Slowest relaxation of a stirred mixture of 4 species

N particles react by
2A ⇌ A + B, k = 3 forward, 1 back
2A ⇌ 2B, k = 9 forward, 1 back
A + C ⇌ B + D, k = 9 forward, 1 back
A + D ⇌ B + C, k = 1 forward, 1 back
2C ⇌ C + D, k = 3 forward, 1 back
at rates k·nn′/N, or k·n(n − 1)/N for like reactants. Bound the master equation's least nonzero decay rate Δ, over all compositions, as N → ∞.

All bounds are rounded outwards (lower ones down, upper ones up). The percentage width comes from the printed bounds.

Write dp/dt = −Hp/N. Detailed balance holds at A:B:C:D = 1:3:1:3, so H is similar to a sum of positive terms hᵢⱼ, one for each pair of particles. It conserves n(C) + n(D). Two particles: H = [[24,−1,−2], [−6,1,0], [−18,0,2]] on AA,AB,BB; H = [[9,−1], [−9,1]] on AC,BD; H = [[1,−1], [−1,1]] on AD,BC; H = [[6,−1], [−6,1]] on CC,CD; and H = 0 on any other pair. So a pair term has norm at most 25.758.

Upper bounds. The fractions obey a′ = −21a² + ab − 9ac − ad + 2b² + bc + bd, b′ = 21a² − ab + 9ac + ad − 2b² − bc − bd, c′ = −9ac + ad − bc + bd − 3c² + cd, d′ = 9ac − ad + bc − bd + 3c² − cd. Near an equilibrium, linear observables are eigenfunctions up to an error of order 1/√N, so each nonzero eigenvalue x of the linearized dynamics is at least Δ. Among the species present, its matrix is minus the Jacobian. For absent species it is instead minus the rate matrix of one such particle in that background, which counts as lost when a reaction leaves two of them. A search for equilibria with low x gave these examples. By composition A:B:C:D,
0:0:0:1 has [[1,0,0,0], [0,1,0,0], [0,0,1,0], [0,0,0,0]], x(x − 1)³ = 0, so Δ ≤ 1.
1:3:0:0 has [[39,−13,0,0], [−39,13,0,0], [0,0,12,−4], [0,0,−12,4]]/4, x²(x − 4)(x − 13) = 0, so Δ ≤ 4.
0:0:1:3 has [[12,−4,0,0], [−12,4,0,0], [0,0,3,−1], [0,0,−3,1]]/4, x²(x − 1)(x − 4) = 0, so Δ ≤ 1.
1:3:6:18 has [[111,−37,6,−2], [−111,37,−6,2], [36,−12,30,−10], [−36,12,−30,10]]/28, x²(49x² − 329x + 346) = 0, so Δ ≤ (47 − 5√33)/14 ≤ 1.306.
1:3:1:3 has [[51,−17,6,−2], [−51,17,−6,2], [6,−2,15,−5], [−6,2,−15,5]]/8, x²(4x² − 44x + 81) = 0, so Δ ≤ (11 − 2√10)/2 ≤ 2.338.
1:3:2:6 has [[63,−21,6,−2], [−63,21,−6,2], [12,−4,18,−6], [−12,4,−18,6]]/12, x²(9x² − 81x + 118) = 0, so Δ ≤ (27 − √257)/6 ≤ 1.829.

Lower bounds. H² sums products of pair terms that coincide (≥ 0), share one particle (T) or are disjoint (R ≥ 0). If T + tR ≥ κH for n particles and some fixed t, averaging over the n-subsets of N particles gives T + tR(n − 3)/(N − 3) ≥ κH(N − 2)/(n − 2). For large N the left side is at most H², so Δ ≥ κ/(n − 2). For n = 3, κ is the least generalized eigenvalue away from the zero mode. On the classes of connected states on which H acts:
AAA,AAB,ABB,BBB: H = [[72,−2,−2,0], [−18,26,−2,−6], [−54,−6,4,0], [0,−18,0,6]], T = [[3474,−134,−96,12], [−1206,200,14,−36], [−2592,42,82,0], [324,−108,0,24]], 5κ³ − 282κ² + 1977κ − 2528 = 0, κ = 1.660
AAC,AAD,ABC,ABD,BBC,BBD: H = [[42,0,−1,−1,−2,0], [0,26,−1,−1,0,−2], [−6,−2,11,0,0,−2], [−18,−6,0,3,−2,0], [−18,0,0,−1,4,0], [0,−18,−9,0,0,4]], T = [[1026,8,−28,−33,−38,2], [24,98,−17,−4,2,−6], [−168,−34,48,8,0,−6], [−594,−24,24,16,26,0], [−342,6,0,13,10,0], [54,−54,−27,0,0,10]], 43κ⁵ − 1327κ⁴ + 6309κ³ + 1944κ² − 25076κ − 9832 = 0, κ = −1.607
ACC,ACD,ADD,BCC,BCD,BDD: H = [[24,−1,0,0,−1,0], [−6,11,0,−2,0,−2], [0,0,2,0,−1,0], [0,−1,0,8,−1,0], [−18,0,−2,−6,3,0], [0,−9,0,0,0,2]], T = [[378,−28,2,8,−17,2], [−168,48,0,−34,8,−6], [18,0,2,6,−3,0], [24,−17,2,26,−4,2], [−306,24,−6,−24,16,0], [54,−27,0,18,0,2]], 2κ⁵ − 35κ⁴ − 15κ³ + 1056κ² − 1924κ + 376 = 0, κ = −5.674
CCC,CCD,CDD: H = [[18,−2,0], [−18,8,−2], [0,−6,2]], T = [[234,−38,4], [−342,56,−6], [108,−18,2]], κ² − 14κ + 1 = 0, κ = 7 − 4√3
That proves nothing.
For n = 4, t = 1, κ is the least generalized eigenvalue away from the zero mode. On the classes of connected states on which H acts:
AAAA,AAAB,AABB,ABBB,BBBB: H = [[144,−3,−2,0,0], [−36,75,−4,−6,0], [−108,−18,30,−3,−12], [0,−54,−6,9,0], [0,0,−18,0,12]], T + R = [[17352,−546,−284,24,24], [−6552,4254,−224,−336,48], [−15336,−1008,736,30,−192], [2592,−3024,60,282,0], [1944,324,−288,0,120]], κ = 4.629
the 8 states connected to AAAC: κ = 0.4803
the 9 states connected to AACC: κ = −2.547
the 8 states connected to ACCC: κ = −5.330
CCCC,CCCD,CCDD,CDDD: H = [[36,−3,0,0], [−36,21,−4,0], [0,−18,10,−3], [0,0,−6,3]], T + R = [[1152,−150,12,0], [−1800,474,−96,12], [648,−432,120,−18], [0,108,−36,6]], (κ − 14)(κ² − 35κ + 6) = 0, κ = (35 − √1201)/2
That proves nothing.

Lower bounds on Δ as n grows. Knabe's version uses only the n-particle gap ε and the pair term's norm, and the other columns are κ/(n − 2):
n | largest matrix | gap ε of H ≥ | Knabe (ε − 25.758)/(n − 2) | t = 0 | t = 1 | t = 100 | seconds
3 | 6 | 0.5013 | none | fails (≈ −5.7) | fails (≈ −5.7) | fails (≈ −5.7) | 0.03
4 | 9 | 1.113 | none | fails (≈ −3.1) | fails (≈ −2.7) | fails (≈ −0.96) | 0.03
5 | 12 | 1.775 | none | fails (≈ −2.1) | fails (≈ −1.6) | fails (≈ −0.18) | 0.03
7 | 20 | 3.155 | none | fails (≈ −1.2) | fails (≈ −0.77) | 0.276 | 0.06
10 | 36 | 5.237 | none | fails (≈ −0.68) | fails (≈ −0.25) | 0.505 | 0.09
15 | 72 | 8.711 | none | fails (≈ −0.28) | 0.100 | 0.718 | 0.3
25 | 182 | 15.74 | none | 0.0319 | 0.380 | 0.920 | 2

So 0.920 ≤ Δ ≤ 1, a width of 8.0% of the upper bound. A worst state (uncertified) at n = 25, t = 100 has mean composition ≈0:≈0:14:86%, against 0:0:25:75% for the nearest tied best equilibrium above.